He₂³⁺ at a bond length of 2.5 in a trap: bounding the mean square distance from the axis from both sides by a moment bootstrap

An electron moves around two fixed nuclei on the z axis: A, of charge 2, at z = −1.25, and B, of charge 2, at z = 1.25. Its distances are a from A, b from B and r from the origin. A harmonic trap of frequency 1.5 is centred on the origin. E is the ground-state energy. In atomic units, without the constant Coulomb energy between A and B,
  H = −∇²/2 + V, with V = −2/a − 2/b + 9r²/8.
Take it as known from a trial state that E ≤ −1.25714. The trial state's other means are not bounds, however. The task is to bound the mean square distance from the axis in the exact state, without a basis set.

Use the prolate spheroidal coordinates λ = 2(a + b)/5 and μ = 2(a − b)/5, and let p = λ² − μ², so that λ ≥ 1, −1 ≤ μ ≤ 1 and V = 225(−1 + λ² + μ²)/128 − 16λ/(5p). The lowest state is unique and has no nodes, so it is a function of λ and μ that is even in μ. With Δ = ∇²,
  |∇λ|² = 16(λ² − 1)/(25p), |∇μ|² = 16(1 − μ²)/(25p), ∇λ·∇μ = 0, Δλ = 32λ/(25p), Δμ = −32μ/(25p).
The quantity to bound is the mean of O = −25/16 + 25λ²/16 + 25μ²/16 − 25λ²μ²/16. In the trial state, which comes from a large variational calculation, this mean is about 0.397 (computed).

Let ψ be the lowest state, ⟨X⟩ the mean of X with weight |ψ|², and g = ∇ ln ψ. For any function f, ⟨f(H − E)⟩ = 0, which after integrating by parts reads
  ⟨f|g|²/2 + f(V − E) − Δf/4⟩ = 0.
For any vector field Y, integrating by parts gives
  ⟨Y·g + div Y/2⟩ = 0,
where div(h∇v) = ∇h·∇v + hΔv. Here Y and ∇f must stay bounded near the charges, have no jumps, and grow at most like a power, so that no boundary term is left. The bootstrap keeps a few of these identities, forgets that they come from a wave function, and allows any probability distribution of the configuration and of g that satisfies them. The bound is the most extreme mean of any allowed distribution. An identity that this distribution already satisfies can't improve it alone. One that it violates may not either, if other distributions tie with it. To prove a bound, add the identities with multipliers, so that f and Y become sums. Completing the square in g gives
  ⟨f(V − E) − Δf/4 + div Y/2 − |Y|²/(2f)⟩ ≤ 0, provided that f ≥ 0.
As f ≥ 0, this stays true with E raised to −1.25714. Call the function in these brackets U. Then if O + U ≥ C everywhere, ⟨O⟩ ≥ C, and if O − U ≤ C everywhere, ⟨O⟩ ≤ C. “Proved” means that this was verified rigorously for all configurations by Bernstein subdivision. Proved bounds are rounded outwards. Limits are for ε → 0⁺, and a vanishing probability can still add to a mean that is large there. The distributions are rounded, so they meet even the kept identities only to within about 3% of their terms.

Each round scans a list of 26 simple identities for single additions, taking each f with its matching Y. It also looks for groups, by adding all the identities up to some degree and, if they gain, dropping the least useful in turn. It sets aside additions that gain too little, are numerically doubtful, or would bring more than 6 new identities or 14 in all. Of the rest it keeps the one with the largest estimate of ln(old gap/new gap)/(n + 1), even if another has a better bound. Here n is the number of identities added, and the gap is to the trial state's mean of O. Any other additions shown are picked afterwards, and only if their bounds are worse and don't nearly tie. The tests on the distributions also come afterwards, and play no part in the choice.

First the lower bound. Start with (1) and (2):
  (1) f = 1: ⟨|g|²⟩/2 + 225⟨−1 + λ² + μ²⟩/128 − 16⟨λ/p⟩/5 − E = 0.
  (2) Y = ∇λ: ⟨∇λ·g⟩ + 16⟨λ/p⟩/25 = 0.
These alone give nothing beyond the range of O itself (computed).

Round 1. Some of the candidate identities:
  (3) Y = μ∇μ: ⟨μ∇μ·g⟩ + 8⟨1/p⟩/25 − 24⟨μ²/p⟩/25 = 0.
  (4) f = λ: ⟨λ|g|²⟩/2 − 8⟨λ/p⟩/25 − 16⟨λ²/p⟩/5 + 225⟨λ(−1 + λ² + μ²)⟩/128 − E⟨λ⟩ = 0.
  (5) f = λ²: ⟨λ²|g|²⟩/2 − 8⟨(λ² − 1)/p⟩/25 − 16⟨λ²/p⟩/25 − 16⟨λ³/p⟩/5 + 225⟨λ²(−1 + λ² + μ²)⟩/128 − E⟨λ²⟩ = 0.
  (6) Y = λ∇λ: ⟨λ∇λ·g⟩ + 24⟨λ²/p⟩/25 − 8⟨1/p⟩/25 = 0.
  (7) Y = μ²∇λ: ⟨μ²∇λ·g⟩ + 16⟨λμ²/p⟩/25 = 0.
  (8) Y = λ²∇λ: ⟨λ²∇λ·g⟩ + 32⟨λ³/p⟩/25 − 16⟨λ/p⟩/25 = 0.
Adding identities to those kept so far would give (computed):
  (6): no gain (meaning under about 1% of what is left to gain)
  (3), (4), (5) and (7): ⟨O⟩ ≥ 0.27
  (5) and (8): no gain
  (4) and (6): no gain
Keep (3), (4), (5) and (7). Leaving one of them out would give, for example (computed):
  (3), (4) and (5) alone: no gain
  (3), (4) and (7) alone: ⟨O⟩ ≥ 0.14
With f = 1.018 − 0.7λ + 0.16λ² and Y = (2.16 − 0.9μ²)∇λ − 0.94μ∇μ, ⟨O⟩ ≥ 0.268 is proved.
The allowed distribution with the smallest ⟨O⟩ is about this one (computed), which no wave function has:
  probability 0.533 at λ = 1.22, μ = 0.72 (0.63 from B), with g = −4.21∇λ + 1.68∇μ
  probability 0.44 at λ = 1.052, μ = 0 (in the midplane), with g = −4.71∇λ
  probability 0.027 at λ = 1.77, μ = 1 (on the axis, 0.96 from B), with g = −4.5∇λ + 3.35∇μ
  probability 0.67ε at λ = 1 + ε, μ = 1 (at B), with g = −2.64∇λ + 1.97∇μ

Round 2. Some of the candidate identities, tested on this distribution with E = −1.25714:
  (9) Y = λμ²∇λ: ⟨λμ²∇λ·g⟩ + 24⟨λ²μ²/p⟩/25 − 8⟨μ²/p⟩/25 = 0.
    Here the left side is −0.595 + 0.767 − 0.202 ≈ −0.030.
  (10) f = μ⁶: ⟨μ⁶|g|²⟩/2 − 24⟨μ⁴(1 − μ²)/p⟩/5 + 48⟨μ⁶/p⟩/25 − 16⟨λμ⁶/p⟩/5 + 225⟨μ⁶(−1 + λ² + μ²)⟩/128 − E⟨μ⁶⟩ = 0.
    Here the left side is 0.42 − 0.34 + 0.81 − 1.44 + 0.28 + 0.13 ≈ −0.14.
  (11) Y = μ⁶∇λ: ⟨μ⁶∇λ·g⟩ + 16⟨λμ⁶/p⟩/25 = 0.
    Here the left side is −0.178 + 0.289 ≈ 0.111.
  (12) f = μ²: ⟨μ²|g|²⟩/2 − 8⟨(1 − μ²)/p⟩/25 + 16⟨μ²/p⟩/25 − 16⟨λμ²/p⟩/5 + 225⟨μ²(−1 + λ² + μ²)⟩/128 − E⟨μ²⟩ = 0.
    Here the left side is 1.09 − 0.21 + 0.40 − 2.26 + 0.64 + 0.38 ≈ 0.04.
Adding identities to those kept so far would give (computed):
  (9): ⟨O⟩ ≥ 0.279
  (10) and (11): ⟨O⟩ ≥ 0.328
  (12): no gain
Keep (10) and (11). Leaving one of them out would give, for example (computed):
  (11) alone: ⟨O⟩ ≥ 0.287
  (10) alone: ⟨O⟩ ≥ 0.271
With f = 2.3016 − 1.54λ + 0.34λ² + 0.25μ⁶ and Y = (4.2 − 1.37μ² + 1.3μ⁶)∇λ − 1.46μ∇μ, ⟨O⟩ ≥ 0.327 is proved.
The allowed distribution with the smallest ⟨O⟩ is about this one (computed), which no wave function has:
  probability 0.517 at λ = 1.121, μ = 0 (in the midplane), with g = −4.19∇λ
  probability 0.28 at λ = 1.17, μ = 0.78 (0.49 from B), with g = −3.58∇λ + 1.11∇μ
  probability 0.091 at λ = 1.506, μ = 0.84 (0.83 from B), with g = −4.39∇λ + 1.46∇μ
  probability 0.078 at λ = 1, μ = 0.88 (between A and B, 0.15 from B), with g = −3.07∇λ + 1.06∇μ
  probability 0.02 at λ = 1.63, μ = 1 (on the axis, 0.79 from B), with g = −4.37∇λ + 1.55∇μ
  probability 0.014 at λ = 1.154, μ = 0.78 (0.47 from B), with g = −3.54∇λ + 1.1∇μ

Round 3. Some of the candidate identities, tested on this distribution with E = −1.25714:
  (13) Y = μ⁴∇λ: ⟨μ⁴∇λ·g⟩ + 16⟨λμ⁴/p⟩/25 = 0.
    Here the left side is −0.280 + 0.281 ≈ 0.001.
  (14) f = λμ²: ⟨λμ²|g|²⟩/2 − 8⟨λ(1 − μ²)/p⟩/25 + 8⟨λμ²/p⟩/25 − 16⟨λ²μ²/p⟩/5 + 225⟨λμ²(−1 + λ² + μ²)⟩/128 − E⟨λμ²⟩ = 0.
    Here the left side is 1.17 − 0.24 + 0.20 − 2.29 + 0.93 + 0.50 ≈ 0.27.
  (9) as above.
    Here the left side is −0.543 + 0.687 − 0.178 ≈ −0.034.
  (15) f = μ⁴: ⟨μ⁴|g|²⟩/2 − 48⟨μ²(1 − μ²)/p⟩/25 + 32⟨μ⁴/p⟩/25 − 16⟨λμ⁴/p⟩/5 + 225⟨μ⁴(−1 + λ² + μ²)⟩/128 − E⟨μ⁴⟩ = 0.
    Here the left side is 0.61 − 0.32 + 0.50 − 1.40 + 0.50 + 0.28 ≈ 0.17.
  (6) as above.
    Here the left side is −1.10 + 1.49 − 0.39 ≈ 0.00.
Adding identities to those kept so far would give (computed):
  (9) and (14): ⟨O⟩ ≥ 0.339
  (13) and (15): ⟨O⟩ ≥ 0.352
  (6): no gain
Keep (13) and (15). Leaving one of them out would give, for example (computed):
  (13) alone: no gain
  (15) alone: ⟨O⟩ ≥ 0.346
With f = 2.5874 − 1.79λ + 0.4λ² + 0.23μ⁴ + 0.214μ⁶ and Y = (4.46 − 1.65μ² + 1.3μ⁴ + μ⁶)∇λ − 1.5μ∇μ, ⟨O⟩ ≥ 0.349 is proved.
The allowed distribution with the smallest ⟨O⟩ is about this one (computed), which no wave function has:
  probability 0.435 at λ = 1.096, μ = 0.7 (0.50 from B), with g = −3.44∇λ + 0.88∇μ
  probability 0.38 at λ = 1.11, μ = 0 (in the midplane), with g = −4.08∇λ
  probability 0.1 at λ = 1.5, μ = 0.7 (1.0 from B), with g = −4.62∇λ + 1.2∇μ
  probability 0.057 at λ = 1.39, μ = 1 (on the axis, 0.49 from B), with g = −3.88∇λ + 1.1∇μ
  probability 0.022 at λ = 1.5, μ = 0 (in the midplane), with g = −5.56∇λ
  probability 0.006 at λ = 1.02, μ = 1 (on the axis, 0.025 from B), with g = −3.15∇λ + 0.92∇μ

Round 4. Some of the candidate identities, tested on this distribution with E = −1.25714:
  (6) as above.
    Here the left side is −1.09 + 1.48 − 0.38 ≈ 0.01.
  (16) Y = μ⁵∇μ: ⟨μ⁵∇μ·g⟩ + 8⟨μ⁴/p⟩/5 − 56⟨μ⁶/p⟩/25 = 0.
    Here the left side is 0.033 + 0.592 − 0.646 ≈ −0.021.
  (8) as above.
    Here the left side is −1.41 + 2.27 − 0.86 ≈ 0.00.
Adding identities to those kept so far would give (computed):
  (6): no gain
  (16): ⟨O⟩ ≥ 0.370
  (8): no gain
Keep (16). With f = 4.4385 − 2.935λ + 0.65λ² + 0.83μ⁴ − 0.283μ⁶ and Y = (7.4 − 1.86μ² + 3.8μ⁴ − 0.85μ⁶)∇λ + (−2.19μ − 1.2μ⁵)∇μ, ⟨O⟩ ≥ 0.369 is proved.

Now the upper bound. Start with (1) and (2).
With f = 0.99 and Y = 5∇λ, ⟨O⟩ ≤ 4.7 is proved.
The allowed distribution with the largest ⟨O⟩ is about this one (computed), which no wave function has:
  probability 0.5 at λ = 1.058, μ = 1 (on the axis, 0.073 from B), with g = −5.05∇λ
  probability 0.5 at λ = 2.63, μ = 0 (in the midplane), with g = −5.05∇λ

Round 1. Some of the candidate identities, tested on this distribution with E = −1.25714:
  (17) Y = μ³∇μ: ⟨μ³∇μ·g⟩ + 24⟨μ²/p⟩/25 − 8⟨μ⁴/p⟩/5 = 0.
    Here the left side is 0 + 4.02 − 6.70 ≈ −2.68.
  (3) as above.
    Here the left side is 0 + 1.36 − 4.02 ≈ −2.66.
  (6) as above.
    Here the left side is −5.35 + 4.98 − 1.36 ≈ −1.73.
Adding identities to those kept so far would give (computed):
  (17): ⟨O⟩ ≤ 1.0
  (3): ⟨O⟩ ≤ 1.1
  (6): ⟨O⟩ ≤ 4.2
Keep (17). With f = 1.2 and Y = 4∇λ − 2.7μ³∇μ, ⟨O⟩ ≤ 1.05 is proved.
The allowed distribution with the largest ⟨O⟩ is about this one (computed), which no wave function has:
  probability 0.52 at λ = 1.079, μ = 0.85 (0.29 from B), with g = −3.33∇λ + 1.38∇μ
  probability 0.48 at λ = 1.52, μ = 0 (in the midplane), with g = −3.33∇λ

Round 2. Some of the candidate identities, tested on this distribution with E = −1.25714:
  (3) as above.
    Here the left side is 0.245 + 0.443 − 0.816 ≈ −0.128.
  (5) as above.
    Here the left side is 3.26 − 0.15 − 1.18 − 7.07 + 3.50 + 2.16 ≈ 0.52.
  (8) as above.
    Here the left side is −1.82 + 2.83 − 1.02 ≈ −0.01.
  (4) as above.
    Here the left side is 2.42 − 0.51 − 5.92 + 2.56 + 1.62 ≈ 0.17.
  (6) as above.
    Here the left side is −1.33 + 1.78 − 0.44 ≈ 0.01.
  (9) as above.
    Here the left side is −0.321 + 0.951 − 0.272 ≈ 0.358.
Adding identities to those kept so far would give (computed):
  (3): ⟨O⟩ ≤ 0.94
  (5) and (8): ⟨O⟩ ≤ 0.88
  (4) and (6): ⟨O⟩ ≤ 0.88
  (9): ⟨O⟩ ≤ 0.63
Keep (9). With f = 1.03 and Y = (2.5 + 1.5λμ²)∇λ − 1.7μ³∇μ, ⟨O⟩ ≤ 0.64 is proved.
The allowed distribution with the largest ⟨O⟩ is about this one (computed), which no wave function has:
  probability 0.488 at λ = 1.33, μ = 0 (in the midplane), with g = −2.43∇λ
  probability 0.42 at λ = 1.075, μ = 0.78 (0.37 from B), with g = −3.38∇λ + 0.78∇μ
  probability 0.092 at λ = 1.37, μ = 1 (on the axis, 0.46 from B), with g = −4.42∇λ + 1.65∇μ

Round 3. Some of the candidate identities, tested on this distribution with E = −1.25714:
  (3) as above.
    Here the left side is 0.117 + 0.367 − 0.549 ≈ −0.065.
  (6) as above.
    Here the left side is −1.07 + 1.51 − 0.37 ≈ 0.07.
  (4) as above.
    Here the left side is 1.85 − 0.43 − 5.03 + 1.90 + 1.54 ≈ −0.17.
  (18) Y = λμ∇μ: ⟨λμ∇μ·g⟩ + 8⟨λ/p⟩/25 − 24⟨λμ²/p⟩/25 = 0.
    Here the left side is 0.126 + 0.427 − 0.620 ≈ −0.067.
Adding identities to those kept so far would give (computed):
  (3) and (6): ⟨O⟩ ≤ 0.540
  (3): ⟨O⟩ ≤ 0.625
  (4) and (6): ⟨O⟩ ≤ 0.603
  (6): ⟨O⟩ ≤ 0.615
  (18): no gain
Keep (3) and (6). With f = 2.865 and Y = (4.9 + 4λ + 1.3λμ²)∇λ + (−1.7μ − 3μ³)∇μ, ⟨O⟩ ≤ 0.546 is proved.
The allowed distribution with the largest ⟨O⟩ is about this one (computed), which no wave function has:
  probability 0.617 at λ = 1.244, μ = 0 (in the midplane), with g = −3.45∇λ
  probability 0.24 at λ = 1.04, μ = 0.8 (0.30 from B), with g = −3.46∇λ + ∇μ
  probability 0.092 at λ = 1.46, μ = 1 (on the axis, 0.58 from B), with g = −4.41∇λ + 1.64∇μ
  probability 0.051 at λ = 1, μ = 0.79 (between A and B, 0.26 from B), with g = −3.39∇λ + 0.99∇μ

Round 4. Some of the candidate identities, tested on this distribution with E = −1.25714:
  (13) as above.
    Here the left side is −0.300 + 0.258 ≈ −0.042.
  (18) as above.
    Here the left side is 0.130 + 0.421 − 0.543 ≈ 0.008.
  (12) as above.
    Here the left side is 0.73 − 0.21 + 0.33 − 1.81 + 0.57 + 0.35 ≈ −0.04.
  (7) as above.
    Here the left side is −0.323 + 0.362 ≈ 0.039.
  (15) as above.
    Here the left side is 0.67 − 0.30 + 0.46 − 1.29 + 0.49 + 0.26 ≈ 0.29.
Adding identities to those kept so far would give (computed):
  (18): ⟨O⟩ ≤ 0.536
  (7) and (12): ⟨O⟩ ≤ 0.506
  (13) and (15): ⟨O⟩ ≤ 0.458
Keep (13) and (15). Leaving one of them out would give, for example (computed):
  (13) alone: ⟨O⟩ ≤ 0.526
  (15) alone: ⟨O⟩ ≤ 0.487
With f = 3.68 + 0.6μ⁴ and Y = (5.58 + 6λ + 1.93λμ² + 1.3μ⁴)∇λ + (−2.22μ − 3.2μ³)∇μ, ⟨O⟩ ≤ 0.461 is proved.

Together, 0.369 ≤ ⟨O⟩ ≤ 0.461.